Two-dimensional BH⁵⁺ at a bond length of 0.2: bounding the mean inverse distance from the nucleus of charge 5 from both sides by a moment bootstrap

An electron moves in the xz plane around two fixed nuclei on the z axis: A, of charge 5, at z = −0.1, and B, of charge 1, at z = 0.1. The boron nucleus is A, not B. The electron's distances are a from A and b from B. E is the ground-state energy. In atomic units, without the constant Coulomb energy between A and B,
  H = −∇²/2 + V, with V = −5/a − 1/b.
Take it as known from a trial state that E ≤ −55.676. The trial state's other means are not bounds, however. The task is to bound the mean inverse distance from the nucleus of charge 5 in the exact state, without a basis set.

The configurations are |a − b| ≤ 0.2 ≤ a + b. Let c = (a² + b² − 0.04)/(2ab), the cosine of the angle between the directions to A and B. The lowest state is unique and has no nodes, so it is a function of a and b. With Δ = ∇²,
  |∇a|² = 1, |∇b|² = 1, ∇a·∇b = c, Δa = 1/a, Δb = 1/b.
The quantity to bound is the mean of O = 1/a. In the trial state, which comes from a large variational calculation, this mean is about 19.82 (computed).

Let ψ be the lowest state, ⟨X⟩ the mean of X with weight |ψ|², and g = ∇ ln ψ. For any function f, ⟨f(H − E)⟩ = 0, which after integrating by parts reads
  ⟨f|g|²/2 + f(V − E) − Δf/4⟩ = 0.
For any vector field Y, integrating by parts gives
  ⟨Y·g + div Y/2⟩ = 0,
where div(h∇v) = ∇h·∇v + hΔv. Here Y and ∇f must stay bounded near the charges, have no jumps, and grow at most like a power, so that no boundary term is left. The bootstrap keeps a few of these identities, forgets that they come from a wave function, and allows any probability distribution of the configuration and of g that satisfies them. The bound is the most extreme mean of any allowed distribution. An identity that this distribution already satisfies can't improve it alone. One that it violates may not either, if other distributions tie with it. To prove a bound, add the identities with multipliers, so that f and Y become sums. Completing the square in g gives
  ⟨f(V − E) − Δf/4 + div Y/2 − |Y|²/(2f)⟩ ≤ 0, provided that f ≥ 0.
As f ≥ 0, this stays true with E raised to −55.676. Call the function in these brackets U. Then if O + U ≥ C everywhere, ⟨O⟩ ≥ C, and if O − U ≤ C everywhere, ⟨O⟩ ≤ C. “Proved” means that this was verified rigorously for all configurations by Bernstein subdivision. Proved bounds are rounded outwards. Limits are for ε → 0⁺, and a vanishing probability can still add to a mean that is large there. The distributions are rounded, so they meet even the kept identities only to within about 3% of their terms.

Each round scans a list of 26 simple identities (27 for the upper bound) for single additions, taking each f with its matching Y. It also looks for groups, by adding all the identities up to some degree and, if they gain, dropping the least useful in turn. It sets aside additions that gain too little, are numerically doubtful, or would bring more than 6 new identities or 14 in all. Of the rest it keeps the one with the largest estimate of ln(old gap/new gap)/(n + 1), even if another has a better bound. Here n is the number of identities added, and the gap is to the trial state's mean of O. Any other additions shown are picked afterwards, and only if their bounds are worse and don't nearly tie. The tests on the distributions also come afterwards, and play no part in the choice.

First the lower bound. Start with (1), (2) and (3):
  (1) f = 1: ⟨|g|²⟩/2 − 5⟨1/a⟩ − ⟨1/b⟩ − E = 0.
  (2) Y = ∇a: ⟨∇a·g⟩ + ⟨1/a⟩/2 = 0.
  (3) Y = ∇b: ⟨∇b·g⟩ + ⟨1/b⟩/2 = 0.
With f = 0.35 and Y = 1.5∇a + 0.7∇b, ⟨O⟩ ≥ 12.5 is proved.
The allowed distribution with the smallest ⟨O⟩ is about this one (computed), which no wave function has:
  probability 1 at a = 0.1, b = 0.3 (on the axis, on the side of A), with g = −4.29∇a − 2∇b
  probability 9.2ε at a = 0.2 + ε, b = ε (at B), with g = −4.29∇a − 2∇b
  probability 2.6ε at a = ε, b = 0.2 + ε (at A), with g = −4.29∇a − 2∇b

Round 1. Some of the candidate identities, tested on this distribution with E = −55.676:
  (4) f = a: ⟨a|g|²⟩/2 − ⟨1/a⟩/4 − 5 − ⟨a/b⟩ − E⟨a⟩ = 0.
    Here the left side is 1.98 − 3.15 − 5.00 − 2.17 + 5.57 ≈ −2.77.
  (5) Y = a∇a: ⟨a∇a·g⟩ + 1 = 0.
    Here the left side is −0.63 + 1.00 ≈ 0.37.
  (6) Y = a∇b: ⟨a∇b·g⟩ + ⟨a/b⟩/2 + ⟨c⟩/2 = 0.
    Here the left side is −0.63 + 1.09 + 0.50 ≈ 0.96.
  (7) f = b: ⟨b|g|²⟩/2 − ⟨1/b⟩/4 − 1 − 5⟨b/a⟩ − E⟨b⟩ = 0.
    Here the left side is 5.9 − 3.1 − 1.0 − 17.6 + 16.7 ≈ 0.9.
  (8) Y = b∇a: ⟨b∇a·g⟩ + ⟨b/a⟩/2 + ⟨c⟩/2 = 0.
    Here the left side is −1.89 + 1.76 + 0.50 ≈ 0.37.
  (9) Y = b∇b: ⟨b∇b·g⟩ + 1 = 0.
    Here the left side is −1.89 + 1.00 ≈ −0.89.
  (10) f = ab: ⟨ab|g|²⟩/2 − ⟨a/b⟩/4 − ⟨b/a⟩/4 − ⟨a⟩ − 5⟨b⟩ − ⟨c⟩/2 − E⟨ab⟩ = 0.
    Here the left side is 0.59 − 0.54 − 0.88 − 0.10 − 1.50 − 0.50 + 1.67 ≈ −1.26.
  (11) Y = ab∇a: ⟨ab∇a·g⟩ + ⟨b⟩ + ⟨ac⟩/2 = 0.
    Here the left side is −0.189 + 0.300 + 0.050 ≈ 0.161.
  (12) Y = ab∇b: ⟨ab∇b·g⟩ + ⟨a⟩ + ⟨bc⟩/2 = 0.
    Here the left side is −0.189 + 0.100 + 0.150 ≈ 0.061.
  (13) f = b²: ⟨b²|g|²⟩/2 − 1 − 5⟨b²/a⟩ − ⟨b⟩ − E⟨b²⟩ = 0.
    Here the left side is 1.78 − 1.00 − 5.02 − 0.30 + 5.01 ≈ 0.47.
  (14) Y = b²∇a: ⟨b²∇a·g⟩ + ⟨b²/a⟩/2 + ⟨bc⟩ = 0.
    Here the left side is −0.566 + 0.502 + 0.300 ≈ 0.236.
  (15) Y = b²∇b: ⟨b²∇b·g⟩ + 3⟨b⟩/2 = 0.
    Here the left side is −0.566 + 0.450 ≈ −0.116.
Adding identities to those kept so far would give (computed):
  (4), (5) and (6): ⟨O⟩ ≥ 16.8
  (7), (8) and (9): ⟨O⟩ ≥ 16.0
  (10), (11) and (12): no gain (meaning under about 1% of what is left to gain)
  (13), (14) and (15): ⟨O⟩ ≥ 14.1
Keep (4), (5) and (6). Leaving one of them out would give, for example (computed):
  (4) and (6) alone: ⟨O⟩ ≥ 15.6
  (4) and (5) alone: ⟨O⟩ ≥ 13.3
With f = 0.03 + 3.1a and Y = (0.07 + 26a)∇a + (0.1 + 6a)∇b, ⟨O⟩ ≥ 16.7 is proved.
The allowed distribution with the smallest ⟨O⟩ is about this one (computed), which no wave function has:
  probability 0.66 at a = 0.143, b = 0.343 (on the axis, on the side of A), with g = −8∇a − 2∇b
  probability 0.34 at a = 0.028, b = 0.172 (between A and B, on the side of A), with g = −6.83∇a − 2.29∇b
  probability 5.8ε at a = 0.2 + ε, b = ε (at B), with g = −8.11∇a − 2∇b

Round 2. Some of the candidate identities, tested on this distribution with E = −55.676:
  (10) as above.
    Here the left side is 1.64 − 0.37 − 0.92 − 0.10 − 1.42 − 0.16 + 1.89 ≈ 0.56.
  (11) as above.
    Here the left side is −0.331 + 0.285 + 0.042 ≈ −0.004.
  (12) as above.
    Here the left side is −0.316 + 0.104 + 0.084 ≈ −0.128.
  (8) as above.
    Here the left side is −2.53 + 1.84 + 0.16 ≈ −0.53.
  (16) f = ab²: ⟨ab²|g|²⟩/2 − ⟨a⟩ − ⟨b²/a⟩/4 − ⟨ab⟩ − 5⟨b²⟩ − ⟨bc⟩ − E⟨ab²⟩ = 0.
    Here the left side is 0.558 − 0.104 − 0.226 − 0.034 − 0.439 − 0.168 + 0.634 ≈ 0.221.
  (17) Y = ab²∇a: ⟨ab²∇a·g⟩ + ⟨b²⟩ + ⟨abc⟩ = 0.
    Here the left side is −0.112 + 0.088 + 0.031 ≈ 0.007.
  (18) Y = ab²∇b: ⟨ab²∇b·g⟩ + 3⟨ab⟩/2 + ⟨b²c⟩/2 = 0.
    Here the left side is −0.110 + 0.051 + 0.034 ≈ −0.025.
  (9) as above.
    Here the left side is −2.00 + 1.00 ≈ −1.00.
  (7) as above.
    Here the left side is 11.9 − 2.4 − 1.0 − 18.4 + 15.9 ≈ 6.0.
Adding identities to those kept so far would give (computed):
  (10), (11) and (12): ⟨O⟩ ≥ 18.73
  (8): ⟨O⟩ ≥ 16.90
  (16), (17) and (18): ⟨O⟩ ≥ 18.10
  (9): ⟨O⟩ ≥ 16.94
  (7), (8) and (9): ⟨O⟩ ≥ 17.26
Keep (10), (11) and (12). Leaving one of them out would give, for example (computed):
  (10) and (12) alone: ⟨O⟩ ≥ 16.88
  (10) and (11) alone: ⟨O⟩ ≥ 17.07
With f = 0.004 + 3.84a and Y = (30a + 36ab)∇a + (0.184 + 8a − 36ab)∇b, ⟨O⟩ ≥ 18.69 is proved.

Round 3. Adding identities to those kept so far would give (computed):
  (14): ⟨O⟩ ≥ 18.85
  (7): ⟨O⟩ ≥ 19.19
  (9): ⟨O⟩ ≥ 18.88
Keep (7). With f = 0.333 + 2.01a − 0.6b + 8.6ab and Y = (2 + 14a + 110ab)∇a + (−0.042 + 10.4a − 26ab)∇b, ⟨O⟩ ≥ 19.16 is proved.
One more round was tried, but did not end in a better proved bound.

Now the upper bound. Start with (1), (2) and (3).
With f = 0.35 and Y = 5.5∇a + 0.7∇b, ⟨O⟩ ≤ 35.5 is proved.
The allowed distribution with the largest ⟨O⟩ is about this one (computed), which no wave function has:
  probability 1 at a = 0.1, b = 0.3 (on the axis, on the side of A), with g = −15.7∇a − 2∇b
  probability 32ε at a = 0.2 + ε, b = ε (at B), with g = −15.7∇a − 2∇b
  probability 25ε at a = ε, b = 0.2 + ε (at A), with g = −15.7∇a − 2∇b

Round 1. Some of the candidate identities, tested on this distribution with E = −55.676:
  (7) as above.
    Here the left side is 47.0 − 8.8 − 1.0 − 40.0 + 16.7 ≈ 13.9.
  (8) as above.
    Here the left side is −5.31 + 4.00 + 0.50 ≈ −0.81.
  (9) as above.
    Here the left side is −5.31 + 1.00 ≈ −4.31.
  (19) f = a²: ⟨a²|g|²⟩/2 − 1 − ⟨a²/b⟩ − 5⟨a⟩ − E⟨a²⟩ = 0.
    Here the left side is 1.57 − 1.00 − 1.31 − 0.50 + 0.56 ≈ −0.68.
  (20) Y = a²∇a: ⟨a²∇a·g⟩ + 3⟨a⟩/2 = 0.
    Here the left side is −0.177 + 0.150 ≈ −0.027.
  (21) Y = a²∇b: ⟨a²∇b·g⟩ + ⟨a²/b⟩/2 + ⟨ac⟩ = 0.
    Here the left side is −0.177 + 0.657 + 0.100 ≈ 0.580.
  (4) as above.
    Here the left side is 15.7 − 8.8 − 5.0 − 6.7 + 5.6 ≈ 0.8.
  (5) as above.
    Here the left side is −1.77 + 1.00 ≈ −0.77.
  (6) as above.
    Here the left side is −1.77 + 3.37 + 0.50 ≈ 2.10.
Adding identities to those kept so far would give (computed):
  (7), (8) and (9): ⟨O⟩ ≤ 26.0
  (19), (20) and (21): ⟨O⟩ ≤ 23.3
  (4), (5) and (6): ⟨O⟩ ≤ 25.8
Keep (19), (20) and (21). Leaving one of them out would give, for example (computed):
  (19) and (21) alone: ⟨O⟩ ≤ 25.9
  (19) and (20) alone: no gain
With f = 1.09 + 0.3a² and Y = (12.9 − 50a²)∇a + (0.204 + 50a²)∇b, ⟨O⟩ ≤ 23.4 is proved.

Round 2. Adding identities to those kept so far would give (computed):
  (7), (8) and (9): ⟨O⟩ ≤ 22.8
  (4) and (5): ⟨O⟩ ≤ 20.7
  (10), (11) and (12): ⟨O⟩ ≤ 22.9
Keep (4) and (5). Leaving one of them out would give, for example (computed):
  (5) alone: ⟨O⟩ ≤ 23.2
  (4) alone: ⟨O⟩ ≤ 23.1
With f = 0.9469 − 4.54a + 5.77a² and Y = (9.2 − 40a + 40a²)∇a + (0.14 + 10a²)∇b, ⟨O⟩ ≤ 20.73 is proved.
The allowed distribution with the largest ⟨O⟩ is about this one (computed), which no wave function has:
  probability 0.439 at a = 0.108, b = 0.308 (on the axis, on the side of A), with g = −10.2∇a − 0.49∇b
  probability 0.35 at a = 0.095, b = 0.105 (between A and B, on the side of A), with g = −10.1∇a − 0.41∇b
  probability 0.19 at a = 0.015, b = 0.215 (on the axis, on the side of A), with g = −9.78∇a − 0.16∇b
  probability 0.021 at a = 0.34, b = 0.54 (on the axis, on the side of A), with g = −3.2∇a − 18.4∇b
  probability 1.3ε at a = 0.2 + ε, b = ε (at B), with g = −10.4∇a − 2∇b

Round 3. Some of the candidate identities, tested on this distribution with E = −55.676:
  (8) as above.
    Here the left side is −2.45 + 2.20 + 0.15 ≈ −0.10.
  (9) as above.
    Here the left side is −1.74 + 1.00 ≈ −0.74.
  (6) as above.
    Here the left side is −0.367 + 0.379 + 0.150 ≈ 0.162.
  (7) as above.
    Here the left side is 14.1 − 1.7 − 1.0 − 22.0 + 12.5 ≈ 1.9.
Adding identities to those kept so far would give (computed):
  (8): ⟨O⟩ ≤ 20.68
  (6) and (9): ⟨O⟩ ≤ 20.33
  (7), (8) and (9): ⟨O⟩ ≤ 20.36
  (6): ⟨O⟩ ≤ 20.60
  (9): ⟨O⟩ ≤ 20.45
Keep (6) and (9). With f = 1.2005 − 4.87a + 5.2a² and Y = (11.57 − 44a + 38a²)∇a + (0.27 + 2a − 0.8b + 5a²)∇b, ⟨O⟩ ≤ 20.35 is proved.
The allowed distribution with the largest ⟨O⟩ is about this one (computed), which no wave function has:
  probability 0.726 at a = 0.065, b = 0.191 (on the side of A), with g = −9.79∇a − 0.3∇b
  probability 0.26 at a = 0.153, b = 0.33 (on the side of A), with g = −9.92∇a − 0.74∇b
  probability 0.009 at a = 0.38, b = 0.18 (on the axis, on the side of B), with g = −3.3∇a − 16∇b
  probability 0.005 at a = 0.4, b = 0.24 (on the side of B), with g = −0.59∇a − 19.9∇b
  probability 7.4ε at a = ε, b = 0.2 + ε (at A), with g = −9.64∇a − 0.092∇b
  probability 2ε at a = 0.2 + ε, b = ε (at B), with g = −9.87∇a − 2∇b

Round 4. Some of the candidate identities, tested on this distribution with E = −55.676:
  (12) as above.
    Here the left side is −0.156 + 0.092 + 0.043 ≈ −0.021.
  (10) as above.
    Here the left side is 1.39 − 0.20 − 1.05 − 0.09 − 1.14 − 0.14 + 1.29 ≈ 0.06.
  (11) as above.
    Here the left side is −0.248 + 0.227 + 0.021 ≈ 0.000.
  (7) as above.
    Here the left side is 12.0 − 1.7 − 1.0 − 20.9 + 12.7 ≈ 1.1.
  (8) as above.
    Here the left side is −2.32 + 2.09 + 0.14 ≈ −0.09.
Adding identities to those kept so far would give (computed):
  (12): ⟨O⟩ ≤ 20.28
  (10), (11) and (12): ⟨O⟩ ≤ 20.10
  (7) and (8): ⟨O⟩ ≤ 20.19
Keep (10), (11) and (12). Leaving one of them out would give, for example (computed):
  (10) and (12) alone: ⟨O⟩ ≤ 20.25
With f = 1.4694 − 5.27a + 2.42a² + 3.8ab and Y = (14.45 − 53a + 11.5a² + 46ab)∇a + (0.165 + 6.6a − 0.4b − 2a² − ab)∇b, ⟨O⟩ ≤ 20.12 is proved.

Together, 19.16 ≤ ⟨O⟩ ≤ 20.12.